The saturation field of the Hubbard model on the rectangular lattice

Spin-½ electrons move on an infinite two-dimensional lattice. The bond vectors, in the lattice basis, are of two types:
  α (chains): (1,0), with t = 1
  β (between chains): (0,1), with t = 0.5
Each site has four bonds.

  H = −Σ_bonds t T_ij + Σ_sites U d_i,

with T_ij = Σ_σ (c†_iσ c_jσ + h.c.), n_i = n_i↑ + n_i↓ and d_i = n_i↑ n_i↓. Here U = 3. There is n = 1 electron per site. A field adds −ω times the total Sᶻ. What is the least ω = ω_c at which the state with all spins up is a ground state?

Bounds are rounded outwards (lower ones down, upper ones up), and Lanczos's values of Δ up; a tiny safety margin can shift even round values. Percentages come from the printed bounds.

A lower bound on ω_c. The polarized state cannot hop, and is an eigenstate of H with energy 0 per site. If one flipped spin changes H by Δ, a dilute gas of them wins for ω < −Δ. Apply S⁻_i, summed over the cells R with phase exp(ik·R) at k = (π, π). Lanczos's recursion from this state has the diagonal elements 0, 3, 3, 3, 3 and squared couplings 10, 9.8, 2449/245, ≈8.4340. Numbers marked ≈ are rounded from exact fractions, which the later steps use. Two vectors give Δ = 1.5 − √(2.25 + 10) ≤ −2.0000, and further ones −2.5986, −2.8584 and −2.9675.
A larger basis has every configuration, up to translation, that H reaches in a few steps from a flip within one site. With 145 of them, the lowest Δ is about 0.000 at k = (0, 0), −0.317 at (0, π/2), −0.606 at (0, π), −2.392 at (2π/3, 2π/3), −2.000 at (π, 0), −2.618 at (π, π/2) and −3.092 at (π, π). At k = (π, π) the proved bounds are:
steps | configurations | ω_c is at least
1 | 5 | 1.9999
2 | 13 | 2.6299
3 | 25 | 2.8738
4 | 41 | 2.9825
6 | 85 | 3.0656
9 | 181 | 3.0979
12 | 313 | 3.1056
The flip can also fall apart. A hole at k = (π, π) changes H by at most −3.0000, and a distant down electron at k = (0, 0) by at most 0.0000, so ω_c ≥ 3, which is no better.

An upper bound. Spread the terms of one cell of H − ωSᶻ − μ Σ n_i over equivalent places in a cluster operator h, or in several (I, II, …). The whole is then a positive sum of symmetric copies of these, so if all spins up is lowest in each, it is an exact ground state. The table has the least ω for which this was proved, with each type of term's total shared equally and with the shares optimized. In equal sharing, each of several clusters counts once for every symmetric copy that it has per cell. Sites are named by position, so 10 is the site at (1,0).
row | sites | bonds | equal weights | optimized | excess over 3.1056 | seconds
(a) | 00 10; 00 01 | 1α; 1β | 6.640 | 4.685 | 51% | <0.1
(b) | 00 01 10 | 1α 1β | 5.189 | 4.243 | 37% | <0.1
(c) | 00 01 10 11 | 2α 2β | 4.055 | 4.055 | 31% | <0.1
(d) | 01 10 11 21 | 2α 1β | 5.161 | 4.001 | 29% | <0.1
(e) | 00 01 10 11 20 | 3α 2β | 4.331 | 3.866 | 24% | 0.3
(f) | 01 10 11 12 21 | 2α 2β | 6.116 | 3.851 | 24% | 0.2
(g) | 00 01 10 11 20 21 | 4α 3β | 4.087 | 3.765 | 21% | 0.5
(h) | 01 02 10 11 12 21 | 3α 3β | 4.978 | 3.762 | 21% | 1
(i) | 00 01 10 11 20 21 30 | 5α 3β | 4.265 | 3.689 | 19% | 3
(j) | 00 01 02 10 11 12 21 | 4α 4β | 4.433 | 3.696 | 19% | 2

Row (a), with sites numbered from 1 as listed, has bonds α 12 in I and β 12 in II. At ω = 4.69 and μ = 0.742, take
  h on I = −T_12 + 2(d_1 + d_2)/2 − 0.479(n_1 + n_2)/2 − 3.126(Sᶻ_1 + Sᶻ_2)/2.
  h on II = −0.5 T_12 + (d_1 + d_2)/2 − 0.263(n_1 + n_2)/2 − 1.564(Sᶻ_1 + Sᶻ_2)/2.
All spins up has −2.042 and −1.045. With Sᶻ lower by ½, 1, 3/2, … the lowest levels exceed that by about 0.02, 0.001, 1.58, 3.13 on I; 0.02, 0.001, 0.80, 1.56 on II. So ω_c ≤ 4.69. The table's 4.685 has a separate certificate, not shown, with less rounded coefficients.

Row (b) has bonds α 13, β 12. At ω = 4.25 and μ = 1.699, take
  h = −T_13 − 0.5 T_12 + 2.121 d_1 − 0.121 d_2 + d_3 − 1.127 n_1 − 0.006 n_2 − 0.566 n_3 − 2.124 Sᶻ_1 − 0.709 Sᶻ_2 − 1.417 Sᶻ_3.
All spins up has −3.824. The levels exceed that by about 0.01, 0.002, 0.37, 0.87, 2.93, 4.25. So ω_c ≤ 4.25. The table's 4.243 has a separate certificate.

Row (e) has bonds α 13 24 35, β 12 34. At ω = 3.87 and μ = 1.5, take
  h = −0.511 T_13 − 0.049 T_24 − 0.44 T_35 − 0.061 T_12 − 0.439 T_34 + 0.532 d_1 − 0.094 d_2 + 1.769 d_3 + 0.45 d_4 + 0.343 d_5 − 0.266 n_1 + 0.047 n_2 − 0.885 n_3 − 0.225 n_4 − 0.171 n_5 − 0.744 Sᶻ_1 − 0.143 Sᶻ_2 − 1.792 Sᶻ_3 − 0.621 Sᶻ_4 − 0.57 Sᶻ_5.
All spins up has −3.435. The levels exceed that by about 0.0006, 0.0009, 0.05, 0.17, 0.55, 0.74, 1.17, 1.35, 3.00, 3.87. So ω_c ≤ 3.87. The table's 3.866 has a separate certificate.

Row (g) has bonds α 13 24 35 46, β 12 34 56. At ω = 3.77 and μ = 1.754, take
  h = −(T_13 + T_24 + T_35 + T_46)/4 − 0.09(T_12 + T_56)/2 − 0.41 T_34 + 0.848(d_1 + d_2 + d_5 + d_6)/4 + 2.152(d_3 + d_4)/2 − 0.593(n_1 + n_2 + n_5 + n_6)/4 − 1.161(n_3 + n_4)/2 − 1.496(Sᶻ_1 + Sᶻ_2 + Sᶻ_5 + Sᶻ_6)/4 − 2.274(Sᶻ_3 + Sᶻ_4)/2.
All spins up has −3.639. The levels exceed that by about 0.01, 0.0009, 0.15, 0.27, 0.44, 0.58, 0.77, 0.96, 1.55, 1.96, 3.06, 3.77. So ω_c ≤ 3.77. The table's 3.765 has a separate certificate.

Row (i) is best, and equal weights reach only 4.055. Result: 3.1056 ≤ ω_c ≤ 3.689. So no larger complex can lie more than 0.5834 per flip below the best of the trial states. The upper bound comes from row (i), by a separate certificate that is not shown.